Ground-state phase diagram of the Ising model on the square-octagon lattice

The infinite square-octagon lattice consists of the integer points (x, y) with exactly one coordinate divisible by 3, with metric R² = x² + y². Each site has a spin σ = ±1, and H = Σ J σᵢσⱼ + Σ Y σᵢσⱼσₖσₗ, counting each pair once, with couplings labelled by symmetry class. Y acts on every image of the 4-site cluster (0,−1), (1,0), (2,0), (0,1) (1 per site).

class | R² | example | pairs per site
1 | 1 | (1,0) to (2,0) | 1/2
2 | 2 | (1,0) to (0,1) | 1
4 | 5 | (2,0) to (0,1) | 2

Bound the ground-state energy per site, E₀, for all real J₁, J₂, J₄ and Y.

With spatial averages C = ⟨σᵢσⱼ⟩ and U = ⟨σᵢσⱼσₖσₗ⟩, the energy per site is E = (1/2)J₁C₁ + J₂C₂ + 2J₄C₄ + YU. An inequality that holds in every state of a small cluster can be averaged over all the cluster's symmetry images. That makes it a linear constraint on these moments in any configuration, periodic or not. Below, a, b, c, … are the values on a cluster's sites, in order, and brackets give the classes of their pairs.

On the triangle a (1,0), b (2,0), c (0,1) [ab in class 1; ac in 2; bc in 4], ⟨(b+c−a)²⟩ = 3 − 2C₁ − 2C₂ + 2C₄ ≥ 1, as the sum is odd, so L₁ = 1 − C₁ − C₂ + C₄ ≥ 0.
On the sites of L₁, (a−b+c)² ≥ 1 gives L₂ = 1 − C₁ + C₂ − C₄ ≥ 0.
On the sites of L₁, (a+b−c)² ≥ 1 gives L₃ = 1 + C₁ − C₂ − C₄ ≥ 0.
On the sites of L₁, (a+b+c)² ≥ 1 gives L₄ = 1 + C₁ + C₂ + C₄ ≥ 0.
On the 4-site cluster a (0,−1), b (1,0), c (2,0), d (0,1), add these lines, whose means follow the arrows:
  −(ab + bd) → −2C₂
  −(ac + cd) → −2C₄
  2abcd → 2U
Over 2⁴ states the least sum is −2, so L₅ = 1 − C₂ − C₄ + U ≥ 0.
On the sites of L₅, add:
  −(ab + bd) → −2C₂
  ac + cd → 2C₄
  −2abcd → −2U
Over 2⁴ states the least sum is −2, so L₆ = 1 − C₂ + C₄ − U ≥ 0.
On the sites of L₅, add:
  ab + bd → 2C₂
  −(ac + cd) → −2C₄
  −2abcd → −2U
Over 2⁴ states the least sum is −2, so L₇ = 1 + C₂ − C₄ − U ≥ 0.
On the sites of L₅, add:
  ab + bd → 2C₂
  ac + cd → 2C₄
  2abcd → 2U
Over 2⁴ states the least sum is −2, so L₈ = 1 + C₂ + C₄ + U ≥ 0.

These enclose a polytope with 6 vertices. As E is linear, its least value at a vertex bounds E₀ from below.

vertex | k with Lₖ = 0 | C₁ | C₂ | C₄ | U | E
I | 1, 2, 3, 5, 6, 7 | 1 | 1 | 1 | 1 | (J₁ + 2J₂ + 4J₄ + 2Y)/2
II | 1, 2, 4, 6, 7, 8 | 1 | −1 | −1 | 1 | (J₁ − 2J₂ − 4J₄ + 2Y)/2
III | 3, 4, 6, 7 | −1 | 0 | 0 | 1 | (2Y − J₁)/2
IV | 1, 2, 5, 8 | 1 | 0 | 0 | −1 | (J₁ − 2Y)/2
V | 1, 3, 4, 5, 6, 8 | −1 | 1 | −1 | −1 | (2J₂ − J₁ − 4J₄ − 2Y)/2
VI | 2, 3, 4, 5, 7, 8 | −1 | −1 | 1 | −1 | (4J₄ − J₁ − 2J₂ − 2Y)/2

Periodic structures realize these:
I: σ = +1 everywhere.
II: σ = −1 only where x ≡ 1, 2 mod 3 (4-site cell).
III: σ = −1 only where x + y ≡ 1 mod 3 (4-site cell).
IV: σ = −1 only where x − y ≡ 1, 2 mod 6 (8-site cell).
V: σ = −1 only where x + y ≡ 0 mod 2 (8-site cell).
VI: σ = −1 only where 3x + y ≡ 0, 1, 5 mod 6 (8-site cell).

As all 6 are realized, the bound is always exact. A realized vertex is a ground state wherever no adjacent vertex (in brackets) is lower, for example:
IV: J₂ + 2J₄ + 2Y ≥ 0 (I), 2Y ≥ J₂ + 2J₄ (II), J₂ ≥ J₁ + 2J₄ (V), 2J₄ ≥ J₁ + J₂ (VI).
V: J₁ + 4J₄ + 2Y ≥ 0 (I), J₁ + 2Y ≥ 2J₂ (II), 2J₄ + 2Y ≥ J₂ (III), J₁ + 2J₄ ≥ J₂ (IV), 2J₄ ≥ J₂ (VI).
VI: J₁ + 2J₂ + 2Y ≥ 0 (I), J₁ + 2Y ≥ 4J₄ (II), J₂ + 2Y ≥ 2J₄ (III), J₁ + J₂ ≥ 2J₄ (IV), J₂ ≥ 2J₄ (V).

The last table starts from the box in which each moment has its own range, and admits the Lₖ by cluster size. It counts the region's vertices and those that a structure realizes. The searches whose results were kept took 0.3 s.

inequalities | vertices | realized | relative volume
none | 16 | 4 | 6.00
up to 3 sites | 8 | 4 | 2.00
up to 4 sites | 6 | 6 | 1.00